Building a superpotential for the Cornell potential for strangeonium, one function at a time

In the continuum in three dimensions, H = −2∇² + V(r), in GeV and GeV⁻¹, for two quarks of mass 0.5, with V(r) = −0.4/r + 0.15r. Bound the lowest level E with ℓ = 0 and with ℓ = 1 by factorizing H. Errors are relative to the kinetic energy.

Bounds are rounded outwards (lower ones down, upper ones up). Errors come from the printed numbers, unless stated otherwise.

For ℓ = 0 and any φ(r), let A = d/dr − 1/r + φ. On reduced radial functions H = 2A†A + L, where L = V + 2(φ′ + 2φ/r − φ²), so E ≥ inf L (Barta), as A†A ≥ 0. If the solution of Au = 0 has a finite norm and energy, it gives the upper bound ⟨L⟩. Maximizing inf L is a convex problem. Of 32 candidate terms, each step adds the one that does best and can be rounded and proved in interval arithmetic, with near ties going to the shorter formula. A few of the others, picked by rank, are compared with it, using unrounded and uncertified optima. The tables give each step's bounds, L at a few radii, and the time to round and prove the lower bound. Errors are measured from the middle of the node count's interval.

1. Alone, √(1 + r) leaves an error of 17%. Using a constant instead would make it 2.9 times as large, and using 1/(10 + r) instead would make it 3.9 times as large. With φ = 0.2√(1 + r), L = −0.4/r − 0.08 + 0.07r + 0.8√(1 + r)/r + 0.2/√(1 + r) ≥ 0.628, tightest at r ≈ 3.2. Here u = r exp(−2(1 + r)^(3/2)/15).
2. Adding r/√(100 + r²) removes 95% of the error. That gain would be 92% as large with r/(100 + r²), 79% with √(10 + r) and under 1% with 1/r. With φ = 0.115√(1 + r) + 0.5045r/√(100 + r²), L = −0.4/r − 0.02645 + 0.12355r + 0.46√(1 + r)/r + 0.115/√(1 + r) − 0.23207r√(1 + r)/√(100 + r²) + 3.027/√(100 + r²) − 0.5090405r²/(100 + r²) − 1.009r²/(100 + r²)^(3/2) ≥ 0.68, tightest at r ≈ 1.9 and 5.4. Here u = r exp(−23(1 + r)^(3/2)/300 − 0.5045√(100 + r²)).
3. Adding e^(−0.1r) removes 68% of the error. That gain would be 97% as large with a constant, 70% with r/(4 + r²) and under 1% with 1/r. With φ = 0.178√(1 + r) + 0.263r/√(100 + r²) − 0.0779e^(−0.1r), φ′ = 0.089/√(1 + r) + 26.3/(100 + r²)^(3/2) + 0.00779e^(−0.1r) and L ≥ 0.68197, tightest at r ≈ 2.0 and 4.9.
4. Adding 1/(1 + r) removes 93% of the error. That gain would be 92% as large with √r. With φ = 0.252√(1 + r) − 0.0102r/√(100 + r²) − 0.18253e^(−0.1r) + 0.03197/(1 + r), φ′ = 0.126/√(1 + r) − 1.02/(100 + r²)^(3/2) + 0.018253e^(−0.1r) − 0.03197/(1 + r)² and L ≥ 0.682844, tightest at r ≈ 0.63, 2.5 and 6.0.
5. Adding r e^(−r²) removes 47% of the error. That gain would be 96% as large with r/(4 + r²). With φ = 0.255√(1 + r) − 0.0216r/√(100 + r²) − 0.18632e^(−0.1r) + 0.03231/(1 + r) + 0.000376r e^(−r²), φ′ = 0.1275/√(1 + r) − 2.16/(100 + r²)^(3/2) + 0.018632e^(−0.1r) − 0.03231/(1 + r)² + 0.000376(1 − 2r²)e^(−r²) and L ≥ 0.682874, tightest at r ≈ 0.43, 1.6, 2.9 and 6.4.

A validated node count gives 0.682908056 < E < 0.682908057, with a kinetic energy near 0.332.
step | lower | error | upper | error | L(0.5) | L(1.8) | L(3.2) | L(5) | L(8) | time
1 | 0.628 | 17% | 0.6864 | 1.1% | 1.278 | 0.687 | 0.629 | 0.664 | 0.797 | 20 ms
2 | 0.68 | 0.88% | 0.682931 | 0.0069% | 0.7426 | 0.6801 | 0.6818 | 0.6803 | 0.6948 | 50 ms
3 | 0.68197 | 0.28% | 0.6829139 | 0.0018% | 0.6945 | 0.68204 | 0.68241 | 0.68202 | 0.6931 | 80 ms
4 | 0.682844 | 0.019% | 0.682908078 | 6.5×10⁻⁶% | 0.682972 | 0.682894 | 0.682874 | 0.682884 | 0.683302 | 0.2 s
5 | 0.682874 | 0.010% | 0.6829080639 | 2.2×10⁻⁶% | 0.682924 | 0.682879 | 0.682879 | 0.682908 | 0.683082 | 0.2 s

Refitting without one term multiplies the final unrounded error by 65 (√(1 + r)), 1.8 (r/√(100 + r²)), 34 (e^(−0.1r)), 20 (1/(1 + r)) and 1.9 (r e^(−r²)). At step 2 the dual optimum (uncertified), the lowest-energy distribution that these terms can't rule out, puts probabilities 0.597 and 0.403 at r ≈ 1.93 and 5.45. Its ⟨r⟩ ≈ 3.35 and ⟨V⟩ ≈ 0.349 compare with the true 3.38 and 0.351.

For ℓ = 1, L = V + 2(φ′ + 4φ/r − φ²).

1. Alone, √(1 + r) leaves an error of 11%. Using a constant instead would make it 2.6 times as large, and using 1/(20 + r) instead would make it 3.4 times as large. With φ = 0.19√(1 + r), L = −0.4/r − 0.0722 + 0.0778r + 1.52√(1 + r)/r + 0.19/√(1 + r) ≥ 1.059, tightest at r ≈ 5.0. Here u = r² exp(−19(1 + r)^(3/2)/150).
2. Adding r/(400 + r²) removes 95% of the error. That gain would be 99% as large with r e^(−0.0025r²). With φ = 0.083√(1 + r) + 21.05r/(400 + r²), L = −0.4/r − 0.013778 + 0.136222r + 0.664√(1 + r)/r + 0.083/√(1 + r) − 6.9886r√(1 + r)/(400 + r²) + 210.5/(400 + r²) − 970.405r²/(400 + r²)² ≥ 1.105, tightest at r ≈ 3.4 and 7.0. Here u = r² (400 + r²)^(−10.525) exp(−83(1 + r)^(3/2)/1500).
3. Adding e^(−0.05r) removes 70% of the error. That gain would be 96% as large with 1/(20 + r). With φ = 0.186√(1 + r) + 8.56r/(400 + r²) − 0.1359e^(−0.05r), φ′ = 0.093/√(1 + r) − 8.56(20 + r)(r − 20)/(400 + r²)² + 0.006795e^(−0.05r) and L ≥ 1.10663, tightest at r ≈ 3.5 and 7.0.

A validated node count gives 1.10733772 < E < 1.10733773, with a kinetic energy near 0.429.
step | lower | error | upper | error | L(1) | L(3.3) | L(5) | L(7) | L(10) | time
1 | 1.059 | 11% | 1.1114 | 0.95% | 1.890 | 1.110 | 1.059 | 1.097 | 1.227 | 10 ms
2 | 1.105 | 0.54% | 1.107373 | 0.0082% | 1.2144 | 1.1051 | 1.1061 | 1.1051 | 1.1230 | 40 ms
3 | 1.10663 | 0.16% | 1.1073415 | 0.00088% | 1.1298 | 1.10667 | 1.10697 | 1.10663 | 1.11347 | 90 ms

At step 2 the dual optimum (uncertified), the lowest-energy distribution that these terms can't rule out, puts probabilities 0.54 and 0.46 at r ≈ 3.4 and 7.1. Its ⟨r⟩ ≈ 5.10 and ⟨V⟩ ≈ 0.676 compare with the true 5.12 and 0.678.

These factorizations alone put the excitation energy between 0.42372 and 0.42447.